Order of two Bloch levels at M in a hexagonal lattice with space group P3̄1c

A particle in the infinite continuum has H = −∇² + V, with

V = −0.3 C₁ − 0.1 C₂
C₁ = cos x + cos y + cos(x − y)
C₂ = cos(3x − 2y + z) − cos(3x − y + z) − cos(2x − 3y − z) + cos(2x + y − z) + cos(x − 3y − z) − cos(x + 2y − z)

The coordinates are the phases bᵢ·r of the cell's reciprocal basis, so ∇² = ∂x² + ∂x∂y + ∂y² + 0.5∂z², with energies in units of ħ²b₁²/2m. Reciprocal vectors G = (h, j, l) have integer entries, and |G|² = h² + hj + j² + 0.5l².

At Bloch vector k = (1/2, 0, 0), sector A is odd under (x, y, z) → (−x, −x + y, z + π) and (−x, −y, −z). Sector B is even under (−x, −x + y, z + π) and (−x, −y, −z). Bound their lowest levels, E_A and E_B, and Δ = E_B − E_A.

Bounds are rounded outwards (lower ones down, upper ones up), and each term in a sum's upper bound is rounded up. Percentages and bounds on Δ come from the printed numbers.

Term by term V ≥ −(0.3×3 + 0.1×6) = −1.5, and subdividing the cell proves V ≥ v = −0.901.

Sector A has symmetrized waves of kinetic energy 0.25, 0.75, 1.25, …, of which nine are needed.

function | kinetic energy t | mean square
f₁ = sin(x/2) | 0.25 | 1/2
f₂ = sin(3x/2 − y) + sin(x/2 + y) | 1.75 | 1
f₃ = sin(3x/2) | 2.25 | 1/2
f₄ = sin(5x/2 − y + z) − sin(3x/2 + y − z) | 5.25 | 1
f₅ = sin(5x/2 − 2y + z) − sin(x/2 + 2y − z) | 5.75 | 1
f₆ = sin(3x/2 − 3y − z) | 7.25 | 1/2
f₇ = sin(5x/2 − 3y − z) + sin(x/2 − 3y − z) | 8.25 | 1
f₈ = sin(7x/2 − 2y + z) − sin(3x/2 + 2y − z) | 9.75 | 1
f₉ = sin(7x/2 − y + z) − sin(5x/2 + y − z) | 10.25 | 1

C₁f₁ = −(1/2) f₁ + (1/2) f₂ + (1/2) f₃
C₂f₁ = (1/2) f₄ − (1/2) f₅ + f₆ − (1/2) f₇ + (1/2) f₈ − (1/2) f₉
Vf₁ = 0.15 f₁ − 0.15 f₂ − 0.15 f₃ − 0.05 f₄ + 0.05 f₅ − 0.1 f₆ + 0.05 f₇ − 0.05 f₈ + 0.05 f₉

So f₁ has energy θ = 0.25 + 0.15 = 0.4, and squared couplings (after normalization) w₂ = 0.15²×2 = 0.045, w₃ = 0.15² = 0.0225, w₄ = 0.05²×2 = 0.005, w₅ = 0.05²×2 = 0.005, w₆ = 0.1² = 0.01, w₇ = 0.05²×2 = 0.005, w₈ = 0.05²×2 = 0.005 and w₉ = 0.05²×2 = 0.005. W = V − v is nonnegative with mean 1.051 in f₁, so Cauchy–Schwarz gives W ≥ |Wf₁⟩⟨Wf₁|/⟨f₁, Wf₁⟩ (Aronszajn). This rank-one term lifts the lowest level of −∇² + v from −0.651 to at least E, for any E between that and the next level, −0.151, at which Σ w/(t + v − E) ≤ 1.051²/(E + 0.651) − 1.051. At E = −0.16 the left side is 0.045/1.009 + 0.0225/1.509 + 0.005/4.509 + 0.005/5.009 + 0.01/6.509 + 0.005/7.509 + 0.005/9.009 + 0.005/9.509 ≤ 0.045 + 0.015 + 0.002 + 0.001 + 0.002 + 0.001 + 0.001 + 0.001 = 0.068 and the right is at least 1.198, so E_A ≥ −0.16. V averages 0 in f₂, so f₁ + u f₂ has energy (0.4 − 0.6 u + 3.5 u²)/(1 + 2 u²), and u = 0.11 gives E_A ≤ 0.37.

Sector B starts at t = 0.25, 0.75, 0.75, …, of which nine are needed.

function | t | mean square
g₁ = cos(x/2) | 0.25 | 1/2
g₂ = cos(x/2 − y) | 0.75 | 1/2
g₃ = cos(3x/2 − y) + cos(x/2 + y) | 1.75 | 1
g₄ = cos(3x/2) | 2.25 | 1/2
g₅ = cos(5x/2 − y + z) − cos(3x/2 + y − z) | 5.25 | 1
g₆ = cos(5x/2 − 2y + z) − cos(x/2 + 2y − z) | 5.75 | 1
g₇ = cos(5x/2 − 3y − z) − cos(x/2 − 3y − z) | 8.25 | 1
g₈ = cos(7x/2 − 2y + z) − cos(3x/2 + 2y − z) | 9.75 | 1
g₉ = cos(7x/2 − y + z) − cos(5x/2 + y − z) | 10.25 | 1

C₁g₁ = (1/2) g₁ + g₂ + (1/2) g₃ + (1/2) g₄
C₂g₁ = −(1/2) g₅ + (1/2) g₆ − (1/2) g₇ + (1/2) g₈ − (1/2) g₉
Vg₁ = −0.15 g₁ − 0.3 g₂ − 0.15 g₃ − 0.15 g₄ + 0.05 g₅ − 0.05 g₆ + 0.05 g₇ − 0.05 g₈ + 0.05 g₉

Here θ = 0.25 − 0.15 = 0.1, and w₂ = 0.3² = 0.09, w₃ = 0.15²×2 = 0.045, w₄ = 0.15² = 0.0225, w₅ = 0.05²×2 = 0.005, w₆ = 0.05²×2 = 0.005, w₇ = 0.05²×2 = 0.005, w₈ = 0.05²×2 = 0.005 and w₉ = 0.05²×2 = 0.005. Now W has mean 0.751, and E = −0.28 lies between −0.651 and −0.151. The sum is 0.09/0.129 + 0.045/1.129 + 0.0225/1.629 + 0.005/4.629 + 0.005/5.129 + 0.005/7.629 + 0.005/9.129 + 0.005/9.629 ≤ 0.698 + 0.040 + 0.014 + 0.002 + 0.001 + 0.001 + 0.001 + 0.001 = 0.758, against 0.751²/0.371 − 0.751 ≥ 0.769, so E_B ≥ −0.28. V averages 0 in g₂, so g₁ + u g₂ has energy (0.1 − 0.6 u + 0.75 u²)/(1 + u²), and u = 0.39 gives E_B ≤ −0.01.

So far −0.65 ≤ Δ ≤ 0.15, which leaves the order open. Now let P project on a sector's n functions of least kinetic energy, listed above or not. Ritz's upper bound ignores the rest. Schur's lower bound keeps the couplings to them, but lowers V to −0.901 among them. Aronszajn's lowers W = V + 0.901 ≥ 0 to WP(PWP)⁻¹PW, and also bounds the second level, which Temple's inequality needs.

sector | n | Ritz (upper) | Schur | Aronszajn | Temple | (upper − best lower)/splitting | time
A | 1 | 0.40 | −0.16 | −0.16 | no bound | 133% | 4 ms
A | 4 | 0.400 | 0.292 | 0.300 | −164.133 | 24% | 4 ms
A | 9 | 0.3501 | 0.3436 | 0.3437 | −0.1767 | 1.5% | 6 ms
A | 25 | 0.3483 | 0.3441 | 0.3442 | −0.0122 | 0.97% | 10 ms
A | 57 | 0.34512 | 0.34470 | 0.34470 | 0.29564 | 0.099% | 17 ms
A | 128 | 0.34473791 | 0.34473711 | 0.34473712 | 0.34452166 | 0.00019% | 70 ms
B | 1 | 0.10 | −0.37 | −0.28 | no bound | 90% | 5 ms
B | 3 | −0.017 | −0.116 | −0.100 | −0.167 | 20% | 4 ms
B | 8 | −0.0718 | −0.0792 | −0.0788 | −0.1035 | 1.7% | 5 ms
B | 19 | −0.0756 | −0.0781 | −0.0781 | −0.0933 | 0.59% | 8 ms
B | 43 | −0.07722 | −0.07787 | −0.07786 | −0.08404 | 0.15% | 16 ms
B | 97 | −0.077796 | −0.077810 | −0.077809 | −0.078013 | 0.0031% | 46 ms
B | 182 | −0.07780821 | −0.07780834 | −0.07780834 | −0.07781160 | 3.1×10⁻⁵% | 0.1 s

Hence −0.42254625 ≤ Δ ≤ −0.42254533, and B is lower. Among all the levels at this k (uncertified), E_A is band 2 and E_B is band 1.

First-order perturbation theory gives Δ = −0.3. Second order gives 0.4 − 0.045/1.5 − 0.0225/2 − 0.005/5 − 0.005/5.5 − 0.01/7 − 0.005/8 − 0.005/9.5 − 0.005/10 ≈ 0.3538 for A, which is provably too high, by about 2.1% of |Δ|. For B it gives 0.1 − 0.09/0.5 − 0.045/1.5 − 0.0225/2 − 0.005/5 − 0.005/5.5 − 0.005/8 − 0.005/9.5 − 0.005/10 ≈ −0.1248, which is provably too low, by about 11% of |Δ|.

Against E_A ≈ 0.34474, at n = 9 the Ritz value, 0.35010, is 0.00536 too high and the Schur bound, 0.34368, is 0.00106 too low. The omitted part of the state has mean kinetic energy 6.1 and mean potential 0.03 (uncertified), where the bound assumes −0.901. Giving every omitted function the least of their kinetic energies, 2.75, makes the Schur bound 0.32718, which multiplies its error by 17. Using the floor −1.5 instead makes the Schur bound 0.34268, which multiplies its error by 1.9.